Handy–Bessis bounds for a superconducting island with Josephson energy 25 cos 2φ − 12 sin 2φ − 4 sin 3φ

A superconducting island has H = 4n² + V in units of its charging energy e²/2C, with V = 25 cos 2φ − 12 sin 2φ − 4 sin 3φ. The phase φ has period 2π, and n = −i d/dφ counts Cooper pairs, with no cut-off. V has a local minimum of −31.1 at φ ≈ −1.74; a local minimum of −24.9 at φ ≈ 1.26; a local maximum of 25.7 at φ ≈ 3.02; a local maximum of 30.5 at φ ≈ −0.293. Bound the lowest level, E₀.

Bounds, including derived ones, are rounded outwards (lower ones down, upper ones up). Widths come from the printed numbers.

The lowest state has no node, so cₜ = ∫ψ cos tφ dφ and sₜ = ∫ψ sin tφ dφ are the moments of a positive measure. For a test function h, (H − E)h = R with
  R = −4h″ + (25 cos 2φ − 12 sin 2φ − 4 sin 3φ − E)h.
At E = E₀, ∫Rψ dφ = 0. Taking h = cos tφ and sin tφ gives
  12.5cₜ₊₂ + [4t² − E]cₜ + 12.5cₜ₋₂ − 2sₜ₊₃ − 6sₜ₊₂ + 6sₜ₋₂ + 2sₜ₋₃ = 0
  2cₜ₊₃ + 6cₜ₊₂ − 6cₜ₋₂ − 2cₜ₋₃ + 12.5sₜ₊₂ + [4t² − E]sₜ + 12.5sₜ₋₂ = 0
With c₀ = 1, in terms of E, c₁, s₁, c₂, s₂ and c₃,
  s₃ = −0.25E + 6.25c₂ − 3s₂
  c₄ = (25E + 48c₁ + 68s₁ + 8Es₁ − 609c₂ + 300s₂ − 48c₃)/16
  s₄ = 0.75E + 8.25c₁ − 0.5Ec₁ − 3s₁ − 18.75c₂ + 8s₂ + 6.25c₃
  c₅ = (48 − 150E − 953c₁ + 50Ec₁ + 96s₁ − 24Es₁ + 3702c₂ − 1828s₂ + 8Es₂ − 481c₃)/16
  s₅ = (400 + 481E − 384c₁ + 96Ec₁ + 2212s₁ + 200Es₁ − 11113c₂ − 32Ec₂ + 5964s₂ − 2400c₃)/64

Their Toeplitz matrix must be positive. Where that fails, some h has R > 0, which the integral above forbids at E₀. At E = −23,
  h = 57000 + 10000 cos φ − 30000 cos 2φ + 20000 sin 2φ + cos 3φ + 10000 sin 3φ
  h″ = −10000 cos φ + 120000 cos 2φ − 80000 sin 2φ − 9 cos 3φ − 90000 sin 3φ
  R = 796000 + 295012.5 cos φ + 125006 sin φ + 255000 cos 2φ + 76000 sin 2φ + 125059 cos 3φ + 302000 sin 3φ − 255000 cos 4φ + 410000 sin 4φ + 100012.5 cos 5φ + 184994 sin 5φ + 20000 cos 6φ − 2 sin 6φ
R is positive, with minimum 66000 at φ ≈ −1.76. As h > 0 too, the local energy E + R/h exceeds E, and E₀ > −23 (Barta).
The table has the best bounds found as more moments are used, each with an exactly checked h. Diagonalization guides the search for E. The interval's width is relative to the first excitation energy, E₁ − E₀ ≈ 3.09.

moments up to | matrix size | E₀ | width | seconds
harmonic 4 | 5 | [−29.7, 27.0] | 18 | 0.03
harmonic 6 | 7 | [−20.5, −0.06] | 6.6 | 0.04
harmonic 8 | 9 | [−16.5, −14.7] | 0.58 | 0.06
harmonic 10 | 11 | [−15.71, −15.52] | 0.061 | 0.07
harmonic 12 | 13 | [−15.621, −15.608] | 0.0042 | 0.09
harmonic 14 | 15 | [−15.61486, −15.61426] | 1.9×10⁻⁴ | 0.1
harmonic 16 | 17 | [−15.614576, −15.614552] | 7.8×10⁻⁶ | 0.2
harmonic 20 | 21 | [−15.61456393, −15.61456390] | 9.7×10⁻⁹ | 0.3

Let E* be the lowest level for V = 25 cos 2φ − 12 sin 2φ − 2 sin 3φ. With test functions h,
  R = −4h″ + (25 cos 2φ − 12 sin 2φ − 2 sin 3φ − E)h
  12.5cₜ₊₂ + [4t² − E]cₜ + 12.5cₜ₋₂ − sₜ₊₃ − 6sₜ₊₂ + 6sₜ₋₂ + sₜ₋₃ = 0
  cₜ₊₃ + 6cₜ₊₂ − 6cₜ₋₂ − cₜ₋₃ + 12.5sₜ₊₂ + [4t² − E]sₜ + 12.5sₜ₋₂ = 0
  s₃ = −0.5E + 12.5c₂ − 6s₂
  c₄ = 6.25E + 6c₁ + 8.5s₁ + Es₁ − 155.25c₂ + 75s₂ − 6c₃
  s₄ = 3E + 16.5c₁ − Ec₁ − 6s₁ − 75c₂ + 35s₂ + 12.5c₃
At E = −23,
  h = 3200 − 2000 cos 2φ + 1000 sin 2φ − cos 3φ
  h″ = 8000 cos 2φ − 4000 sin 2φ + 9 cos 3φ
  R = 42600 − 1012.5 cos φ + 1994 sin φ + 2000 cos 2φ + 600 sin 2φ − 59 cos 3φ − 6400 sin 3φ − 19000 cos 4φ + 24500 sin 4φ + 987.5 cos 5φ + 2006 sin 5φ + sin 6φ
R is positive, with minimum 1200 at φ ≈ −1.76. Also h > 0, so E* > −23.
Moments up to harmonic 20 put E* in [−14.73907679, −14.73907677], and E* − E₀ in [0.87548711, 0.87548716].